Raising a lower bound with batches of operators: two N–H σ bonds and one lone pair of cyclopropylamine with its N–H5 and N–H6 bonds stretched to 2.00 Å

Cyclopropylamine (C₃H₇N, SMILES NC1CC1, with its heavy atoms numbered from the left), with its N–H5 and N–H6 bonds stretched from 1.01 to 2.00 Å. We keep 6 electrons in 5 localized RHF/cc-pVDZ orbitals, and freeze the other 26. Filled in the mean field: 1 = sp(N), 2 = σ(N–H5), 3 = σ(N–H6). Empty: 4 = σ*(N–H6), 5 = σ*(N–H5).

Let a_p and b_p remove an up and a down electron from orbital p, and E_pq = a_p†a_q + b_p†b_q. Then H = Σ h_pq E_pq + ½ Σ (pq|rs) (E_pq E_rs − δ_qr E_ps) is defined by these rounded integrals, with h_pq = h_qp and (pq|rs) = (qp|rs) = (rs|pq). Any others are set to zero. That can drop small repulsion integrals, apart from their mean field, which we add to h. With that and the rounding, this H is only a model of the active space. Energies are in millihartree.
h11 = −3122, h22 = −2263, h33 = −2260, h44 = −2190, h55 = −2207, h12 = −101, h13 = −100, h14 = −57, h15 = −57, h23 = −58, h24 = −10, h25 = −547, h34 = −543, h35 = −9, h45 = 15
(11|11) = 790, (11|22) = 424, (11|33) = 427, (11|44) = 472, (11|55) = 475, (22|22) = 454, (22|33) = 303, (22|44) = 320, (22|55) = 471, (33|33) = 454, (33|44) = 467, (33|55) = 323, (44|44) = 507, (44|55) = 348, (55|55) = 516
(12|12) = 41, (13|13) = 42, (14|14) = 54, (15|15) = 55, (23|23) = 10, (24|24) = 10, (25|25) = 184, (34|34) = 182, (35|35) = 10, (45|45) = 14
(11|12) = −8, (11|13) = −8, (11|23) = 13, (11|25) = 190, (11|34) = 188, (11|45) = −23, (22|12) = 28, (22|15) = 29, (22|23) = 8, (22|25) = 14, (22|34) = 104, (22|35) = 11, (33|13) = 28, (33|14) = 28, (33|23) = 8, (33|24) = 11, (33|25) = 104, (33|34) = 14, (44|13) = 19, (44|14) = 24, (44|23) = 7, (44|24) = 9, (44|25) = 123, (44|34) = 26, (44|35) = −6, (44|45) = −9, (55|12) = 19, (55|15) = 24, (55|23) = 7, (55|24) = −6, (55|25) = 25, (55|34) = 123, (55|35) = 9, (55|45) = −8
(12|15) = 46, (13|14) = 46, (14|15) = −7, (14|24) = 6, (15|35) = 6, (23|24) = 9, (23|25) = 12, (23|34) = 12, (23|35) = 9, (23|45) = 8, (24|35) = 8, (24|45) = 11, (25|34) = 69, (25|45) = −11, (34|45) = −11, (35|45) = 11

E₀ is the lowest energy of this finite-basis H for N↑ = 3 up and N↓ = 3 down electrons. Write u_p = a_p†a_p and d_p = b_p†b_p for the occupations. ⟨H⟩ is linear in the moments, the expectation values of normal-ordered products, which make up the reduced density matrices (RDMs). As H is real, we can take the state to be real, so that a product and its adjoint have the same moment. We also average every state over exchanging up and down, so that ⟨d1⟩ = ⟨u1⟩ and so on. Minimizing ⟨H⟩ over all values of the moments that meet a chosen set of necessary conditions is a semidefinite program, and gives a lower bound (the variational 2-RDM method, or bootstrap).

The N-representability conditions that we impose are:
- Sum rules: ⟨(N↑ − 3)X⟩ = ⟨(N↓ − 3)X⟩ = 0, where X is 1, a_p†a_q or b_p†b_q.
- The square O†O has ⟨O†O⟩ ≥ 0 for every real combination O of the operators in a chosen basis, so that their moment matrix ⟨A†B⟩ is positive semidefinite. It has a block for each way of changing N↑ and N↓, up to exchanging them: a†a (with b†b and 1), a†b, aa, ba, a†a†, a†b†, a and a†. Complete blocks give the P (pair), Q (hole pair) and G (particle–hole) conditions.

For a cubic operator O, the three-body terms cancel in the anticommutator {O†, O} = O†O + OO†, which we take as its square. So ⟨{O†, O}⟩ ≥ 0 is one more condition on the same moments (Erdahl). Cubic operators in the basis get blocks of their own, with entries ⟨{A†, B}⟩. The blocks are a†aa (with b†ba) and b†aa, which if complete give the T2 condition, and aaa and baa, which give T1.

This H is small enough to diagonalize, so we do that first. To make a trial state, we take the main kets of the exact lowest state, and optimize and round their amplitudes. This trial state, which we don't normalize, gives an upper bound. In its kets, pq creates the singlet pair a_p†b_q† + a_q†b_p†, and pp creates a_p†b_p†.
ψ = 500|11 22 33⟩ − 188|11 22 44⟩ − 185|11 33 55⟩ + 74|11 44 55⟩ + 42|11 23 45⟩ − 27|12 33 55⟩ − 27|13 22 44⟩ − 20|11 22 35⟩ − 19|22 33 44⟩ − 19|22 33 55⟩ − 18|11 24 33⟩ + 18|14 22 33⟩ + 16|15 22 33⟩ + 11|13 44 55⟩ + 10|12 44 55⟩ − 8|11 22 45⟩ − 8|11 33 45⟩ − 8|12 33 45⟩ − 8|13 22 45⟩ + 8|22 44 55⟩ + 7|11 35 44⟩ + 7|33 44 55⟩ + 6|11 23 55⟩ + 6|11 24 55⟩ − 6|14 33 55⟩ + 5|11 23 44⟩ + 5|11 25 34⟩ − 5|15 22 44⟩ + 4|11 25 44⟩ + 4|12 35 44⟩ + 3|11 34 55⟩ + 3|13 24 55⟩ + 2|13 25 44⟩ − 2|14 25 33⟩ − 2|15 22 34⟩ − 2|22 34 55⟩ − 2|25 33 44⟩
Its energy is U ≈ −9312.933, and its correlation energy, counted from its first ket, is 151. The orbitals hold 1.98, 1.74, 1.73, 0.28 and 0.27 electrons. By the gap we mean U minus the lower bound, and by a gain or loss a rise or fall of the lower bound. We also use E₀ to judge our progress and decide when to stop.

We start with every linear and quadratic operator in the basis. The bound is then −9319.77.

For a large molecule, one solve for each operator is too slow, so here we add batches of up to 4. A candidate is an operator or small group that would give its block a negative eigenvalue at the minimizer, and its square is that of the lowest eigenvector. In each round we shortlist up to 80 candidates, by cheap estimates that use ψ. Choices are made before rounding, and ties or very near ties are broken arbitrarily. Gains, losses and computed bounds follow from the rounded gaps, so a very small gain or loss shows as zero. Moments, matrix entries, weights and other diagnostics are each rounded from unrounded values, so they can disagree in the last digits, or show as zero when small. Numbers are computed in floating point unless they are called proved. Proved bounds are rounded outwards, and the windows between them come from the printed numbers, as do percentages. By the minimizer we mean the optimal moments, taken near their analytic centre if they aren't unique.

If a square averages to −v at the minimizer, forcing it up to zero should raise the bound by about kv²/2, where k is its stiffness. A new operator often gains more than that, since it allows other squares too. One extra solve gives the stiffness of every square: 1/k = gᵀ(∇²Φ)⁻¹g, where g is the gradient of that average with respect to the independent moments, and Φ = −μ Σ log det is the interior-point solver's barrier, summed over the blocks and scalar inequalities, at the central path's point with μ = gap/200.

Candidates can overlap, if they push the minimizer the same way. With C_ij = g_iᵀ(∇²Φ)⁻¹g_j, the overlap of two is C_ij/√(C_ii C_jj), and a batch's joint estimate is the maximum of w·v − wᵀCw/2 over weights w ≥ 0. We fill batches in several ways: by violation per operator, by estimate per operator, by whatever adds most to the joint estimate per operator, and by estimate within each of the two most promising blocks, if that gives a full batch that is new. We then solve again for each batch and keep the best. The gains of single candidates and pairs are shown only for comparison, and the pairs are mostly those with the lowest and highest overlaps.

The dual solution is a certificate: it writes ⟨H⟩ as the bound plus nonnegative terms, such as weighted squares. A term's slack is its value in ψ, so the slacks add up to the gap and show where the bound, or ψ, falls short. In a tight certificate, an operator's square can therefore have a large weight only if the operator nearly annihilates ψ. A certificate's split into squares isn't unique, so squares that we quote in different places can come from different splits.

Round 1. The gap is 6.84.
Slack in each block or other part of the certificate, leaving out any that rounds to zero: a†a 4.2, a†b 0.9, ba 0.4, a†a† 0.2, a†b† 1.1.
The off-diagonal moments that lower the minimizer's energy most, relative to ψ, are ⟨a2†b3†b4a5⟩ = −0.083 (−0.063 in ψ; coefficient 276 in ⟨H⟩, counting every term with this moment), ⟨d1a2†a5⟩ = −0.005 (−0.001 in ψ; coefficient 760 in ⟨H⟩), ⟨d1a3†a4⟩ = −0.005 (−0.001 in ψ; coefficient 752 in ⟨H⟩) and ⟨u5a3†a4⟩ = −0.007 (−0.001 in ψ; coefficient 448 in ⟨H⟩).
The candidates in any of the batches:
add | lowest eigenvector of the enlarged matrix | eigenvalue −v | eigenvector's square in ψ | k | kv²/2 | gain
b4†a4a3, b5†a4a2, b5†a5a3 | 0.7 b5†a5a3 − 0.7 b4†a4a3 + 0.3 b5†a4a2 | −0.017 | 0.0030 | 5900 | 0.85 | 0.79
The batches:
filled by | candidates | sum of estimates | joint estimate | gain
most violated | b4†a4a3, b5†a4a2, b5†a5a3 | 0.85 | 0.84 | 0.79
highest estimates | b4†a4a3, b5†a4a2, b5†a5a3 | 0.85 | 0.84 | 0.79
best joint estimate | b4†a4a3, b5†a4a2, b5†a5a3 | 0.85 | 0.84 | 0.79
We keep b4†a4a3, b5†a4a2 and b5†a5a3. To see why b5†a5a3 and b5†a4a2 go together, note that b5†a5a3|11 23 45⟩ = b5†a4a2|11 22 44⟩ and b5†a5a3|11 25 34⟩ = −b5†a4a2|11 22 44⟩. In ψ, |11 23 45⟩, |11 25 34⟩ and |11 22 44⟩ have amplitudes 42, 5 and −188, so they cancel in b5†a5a3 + 0.2 b5†a4a2. Its square averages to 0.0016 in ψ, against 0.010 for b5†a5a3 alone. The new certificate has b5†a4a2 in the square of b5†a5a3 − 0.81 b4†a4a3 + 0.48 b5†a4a2, with weight 44.

Round 2. The gap is 6.05.
Terms with most slack, taking at most one from each block: the square of a3†a4 + b3†b4 + 0.82 a2†a5 + 1.94 + … with weight 126 has 1.2; the square of a1†b1† + 0.19 a1†b2† + 0.19 a2†b1† + 0.17 a1†b3† + … with weight 440 has 0.5.
The candidates in any of the batches:
add | eigenvector | −v | in ψ | k | kv²/2 | gain
b2†a4a2, b2†a5a3, b3†a4a3 | 0.6 b3†a4a3 − 0.5 b2†a4a2 + 0.4 b4†a4a3 − 0.3 b5†a5a3 + … | −0.017 | 0.0031 | 10000 | 1.4 | 1.13
b4†a5a2 | 0.7 b5†a5a3 − 0.6 b4†a4a3 − 0.4 b4†a5a2 + 0.3 b5†a4a2 | −0.0011 | 0.0036 | 22000 | 0.01 | 0.01
b5†a5a4 | 0.6 b5†a5a4 + 0.6 b4†a4a3 − 0.4 b5†a5a3 − 0.3 b5†a4a2 | −0.0065 | 0.0043 | 5500 | 0.12 | 0.13
b2a4a2, b3a5a2, b4a5a2, b2a5a3 | 0.7 b2a5a3 + 0.6 b3a5a2 + 0.3 b4a5a2 + 0.3 b2a4a2 | −0.0083 | 0.0063 | 7000 | 0.24 | 0.19
Some pairs of them:
one | other | overlap | gain from both
b2†a4a2, b2†a5a3, b3†a4a3 | b4†a5a2 | −0.11 | 1.15
b2†a4a2, b2†a5a3, b3†a4a3 | b5†a5a4 | 0.39 | 1.14
b2†a4a2, b2†a5a3, b3†a4a3 | b2a4a2, b3a5a2, b4a5a2, b2a5a3 | 0.69 | 1.13
b4†a5a2 | b5†a5a4 | 0.02 | 0.15
The batches:
filled by | candidates | sum of estimates | joint estimate | gain
most violated | b5†a5a4; b2†a4a2, b2†a5a3, b3†a4a3 | 1.52 | 1.5 | 1.14
highest estimates | b2†a4a2, b2†a5a3, b3†a4a3; b5†a5a4 | 1.52 | 1.5 | 1.14
best joint estimate | b2†a4a2, b2†a5a3, b3†a4a3; b4†a5a2 | 1.41 | 1.5 | 1.15
block baa only | b2a4a2, b3a5a2, b4a5a2, b2a5a3 | 0.24 | 0.24 | 0.19
We keep b2†a4a2, b2†a5a3, b3†a4a3 and b4†a5a2. Note that b3†a4a3|11 23 45⟩ = −b2†a5a3|11 33 55⟩. These kets have amplitudes 42 and −185 in ψ, so they cancel in b3†a4a3 − 0.23 b2†a5a3. Its square averages to 0.0041 in ψ, against 0.015 for b3†a4a3 alone. The new certificate has b2†a5a3 in the square of b3†a4a3 + 0.96 b4†a4a3 − 0.95 b2†a4a2 − 0.52 b2†a5a3 + …, with weight 34, and its cross terms with b2†a5a3 supply 34 of the coefficient 44 of ⟨a2†b4†b5a4⟩ in ⟨H⟩.

Round 3. The gap is 4.90.
The candidates in any of the batches:
add | eigenvector | −v | in ψ | k | kv²/2 | gain
b1†a4a2 | 0.8 b2†a4a2 − 0.3 b3†a4a3 + 0.3 b2†a5a3 − 0.1 b1†a4a2 + … | −0.0011 | 0.0018 | 59000 | 0.04 | 0.09
b2†a4a3, b4†a5a4 | 0.7 b4†a5a4 + 0.4 b2†a4a3 − 0.4 b5†a5a3 − 0.2 b4†a5a2 + … | −0.0065 | 0.0022 | 5200 | 0.11 | 0.11
b3†a5a4 | 0.7 b3†a4a3 + 0.7 b4†a4a3 − 0.2 b2†a5a3 + 0.04 b3†a5a4 + … | −0.0012 | 0.0012 | 64000 | 0.05 | 0.09
b4†a3a2 | 0.6 b4†a4a3 + 0.6 b2†a4a2 − 0.3 b4†a5a2 − 0.05 b4†a3a2 + … | −0.0015 | 0.0026 | 9800 | 0.01 | 0.02
b4†a5a4 | 0.7 b4†a5a4 − 0.5 b5†a5a3 − 0.3 b4†a5a2 − 0.2 b5†a4a2 + … | −0.0041 | 0.0020 | 5400 | 0.05 | 0.06
b5†a5a2 | 0.6 b5†a5a3 + 0.4 b2†a4a2 − 0.4 b3†a4a3 − 0.4 b5†a5a2 + … | −0.0021 | 0.0030 | 10000 | 0.02 | 0.11
b5†a4a3 | 0.8 b5†a5a3 − 0.5 b5†a4a3 + 0.2 b5†a4a2 − 0.2 b4†a4a3 + … | −0.0018 | 0.0019 | 11000 | 0.02 | 0.04
b5a3a2, b4a4a2, b3a4a3, b4a5a3 | 0.7 b4a5a3 − 0.5 b5a3a2 + 0.4 b3a4a3 + 0.3 b4a4a2 | −0.0032 | 0.0031 | 5500 | 0.03 | 0.04
Some pairs of them:
one | other | overlap | gain from both
b1†a4a2 | b2†a4a3, b4†a5a4 | −0.13 | 0.20
b2†a4a3, b4†a5a4 | b5a3a2, b4a4a2, b3a4a3, b4a5a3 | 0.69 | 0.11
b3†a5a4 | b5†a5a2 | 0.26 | 0.13
b4†a5a4 | b5a3a2, b4a4a2, b3a4a3, b4a5a3 | 0.43 | 0.06
The batches:
filled by | candidates | sum of estimates | joint estimate | gain
most violated | b4†a5a4; b5†a5a2; b5†a4a3; b4†a3a2 | 0.10 | 0.08 | 0.22
highest estimates | b2†a4a3, b4†a5a4; b3†a5a4; b1†a4a2 | 0.20 | 0.21 | 0.30
best joint estimate | b2†a4a3, b4†a5a4; b1†a4a2; b3†a5a4 | 0.20 | 0.21 | 0.30
block baa only | b5a3a2, b4a4a2, b3a4a3, b4a5a3 | 0.03 | 0.03 | 0.04
We keep b1†a4a2, b2†a4a3, b3†a5a4 and b4†a5a4.

With 11 operators added, the bound is −9317.53 and the gap is 4.60. We stop here, because none of the batches that we try next would close even a twentieth of the gap.

To judge what completing one block would gain, we can add up kv²/2 over the negative eigenvectors that it would have at the last minimizer:
block | lowest eigenvalue | Σ kv²/2 | gain
a†aa | −0.014 | 6.2 | 3.91
b†aa | −0.010 | 1.1 | 2.44
aaa | 0 | 0 | 0.00
baa | −0.0087 | 0.75 | 2.17
Completing every cubic block would leave a gap of 0.621.

The sum-of-squares certificate for the conditions that we chose, rounded to rational numbers and verified in exact arithmetic, proves E₀ ≥ −9317.53. These are some of its main squares:
weight | operator | slack
166 | a3†a4 + 0.85 b3†b4 − 0.5 u3 + 1.3 + … | 1.07
133 | b2†b5 + 0.93 a2†a5 − 0.6 d2 + 1.06 + … | 0.94
92 | a2†b2† + 0.38 a5†b5† + 0.24 a1†b5† + 0.24 a5†b1† + … | 0.03
76 | a3†b3† + 0.39 a4†b4† + 0.29 a1†b4† + 0.29 a4†b1† + … | 0.03
55 | b2†a4a2 + 0.67 b5†a5a3 − 0.48 b3†a4a3 − 0.43 b4†a4a3 + … | 0.19
42 | b3†a4a3 + 0.86 b4†a4a3 + 0.26 b4†a5a4 − 0.26 b5†a4a2 + … | 0.11
Note that a2†b2†|11 33 55⟩ = a5†b5†|11 22 33⟩. These kets have amplitudes −185 and 500 in ψ, so they cancel in a2†b2† + 0.37 a5†b5†. Its square averages to 0.0011 in ψ, against 0.12 for a2†b2† alone.
Note that a3†b3†|11 22 44⟩ = a4†b4†|11 22 33⟩. These kets have amplitudes −188 and 500 in ψ, so they cancel in a3†b3† + 0.38 a4†b4†. Its square averages to 0.0011 in ψ, against 0.12 for a3†b3† alone.
Note that b4†a4a3|11 23 45⟩ = −b5†a4a2|11 22 44⟩. These kets have amplitudes 42 and −188 in ψ, so they cancel in b4†a4a3 − 0.22 b5†a4a2. Its square averages to 0.0029 in ψ, against 0.014 for b4†a4a3 alone.

With the trial state, we have proved −9317.53 ≤ E₀ ≤ −9312.93, a window of 4.60, or 3.0% of ψ's correlation energy. Our earlier diagonalization gave E₀ ≈ −9313.07, so the lower bound is off by 4.46 and the upper by 0.14.